A strict-correlation bound on the ground state of three electrons hopping on 9 sites of a triangular lattice

A finite lattice model has three spin-polarized electrons, at most one per site. Along two unit vectors at 60°, the sites are A (1,0), B (2,0), C (0,1), D (1,1), E (0,2), F (1,2), G (0,3), H (1,3), J (0,4):

   A B
  C D
   E F
    G H
     J

The softened Coulomb pair energy 120/√(r² + 2) is rounded to w = 69, 54, 49, 40, 36, 32, 31 at squared distances r² = 1, 3, 4, 7, 9, 12, 13. A trap 7r² around F gives the rounded site energies v = A 28, B 21, C 21, D 7, E 7, F 0, G 7, H 7, J 21. With n_i counting the particles on site i, the Hamiltonian is Ĥ = T + Σ v_i n_i + W, where W is the total repulsion and T hops with amplitude −t = −10 along the bonds AB, AC, AD, BD, CD, CE, DE, DF, EF, EG, FG, FH, GH, GJ, HJ. E₀ is its lowest eigenvalue.

Bounds are rounded outwards (lower ones down, upper ones up). Gaps come from the printed numbers.

The pair energies are
   B  C  D  E  F  G  H  J
A 69 69 69 54 49 40 36 31
B    54 69 49 54 40 40 32
C       69 69 54 49 40 36
D          69 69 54 49 40
E             69 69 54 49
F                69 69 54
G                   69 69
H                      69

Upper bounds. Without hopping, the best configuration (list of occupied sites) is BEH, with repulsion 49 + 40 + 54 = 143 and site energy 35, so E₀ ≤ 178. A trial vector from diagonalizing 84 states gives E₀ ≤ 124.46, with ⟨n⟩ = A 0.32, B 0.48, C 0.14, D 0.25, E 0.42, F 0.29, G 0.22, H 0.40, J 0.47 (rounding makes them total 2.99). Gaps are relative to the 53.54 that hopping gains.

Lower bounds. For any potential u, Ĥ = (T + Σ (v_i + u_i) n_i) + (W − Σ u_i n_i). The first part describes free fermions, and is at least the sum of its lowest filled levels, which are rounded down here. The second is classical, and is at least its minimum over the 84 configurations.
1. Take u = 0. The filled levels sum to −28.39 − 10.38 + 6.80 = −31.97. The classical minimum is 122, at BCJ. So E₀ ≥ 90.03 (gap 64%).
2. Take u = −v, which leaves bare hopping. The filled levels sum to −36.04 − 23.71 − 7.71 = −67.46. The classical minimum is 143 + 35 = 178, at BEH. So E₀ ≥ 110.54 (gap 26%).
3. Take the mean field of the trial occupations, Σ_{j≠i} w_ij ⟨n_j⟩, rounded and shifted: u = (16, 4, 35, 45, 29, 45, 42, 20, 0). The filled levels sum to 3.36 + 12.04 + 23.25 = 38.65. The classical minimum is 172 − 122 = 50, at CDG (tied with CFG). So E₀ ≥ 88.65 (gap 67%).
4. Maximize over u, which is Kohn–Sham theory with the strictly correlated functional, and round: u = (3, 4, 10, 30, 21, 26, 24, 13, 0). The filled levels sum to −7.60 + 3.75 + 17.76 = 13.91. The classical minimum is 158 − 53 = 105, at AFG (tied with 9 others). So E₀ ≥ 118.91 (gap 10%).

Before u is rounded, mixtures of the free ground states and of the classical minima share one density, A 0.33, B 0.43, C 0.18, D 0.25, E 0.39, F 0.33, G 0.23, H 0.40, J 0.45 (uncertified; rounding makes them total 2.99). The determinant of the filled levels is itself a trial state, with energy at most 125.6. The gap of 5.55 has two sources: the trial vector lies 0.81 above step 4's sum of levels and 4.74 above its classical minimum. Eight of the vector's likeliest configurations are
configuration | repulsion W | Σu | W − Σu above its minimum | probability
BEH | 49 + 40 + 54 = 143 | 38 | 0 | 0.085
BEJ | 49 + 32 + 49 = 130 | 25 | 0 | 0.081
AEH | 54 + 36 + 54 = 144 | 37 | 2 | 0.057
BFJ | 54 + 32 + 54 = 140 | 30 | 5 | 0.055
AFJ | 49 + 31 + 54 = 134 | 29 | 0 | 0.054
AEJ | 54 + 31 + 49 = 134 | 24 | 5 | 0.051
AFH | 49 + 36 + 69 = 154 | 42 | 7 | 0.034
BFH | 54 + 40 + 69 = 163 | 43 | 15 | 0.033

Changing the hopping, with u optimized anew and each gap relative to that hopping's gain:
t | E₀ ≥, with u = 0 | E₀ ≥, best u | E₀ ≤ | gap
1 | 133.4 | 175.35 | 176.45 | 71%
5 | 117.7 | 151.60 | 156.25 | 21%
10 | 90.0 | 118.91 | 124.46 | 10%
15 | 57.9 | 85.65 | 91.57 | 6.8%
50 | −175.9 | −149.64 | −142.96 | 2.1%
100 | −512.6 | −486.66 | −479.73 | 1.1%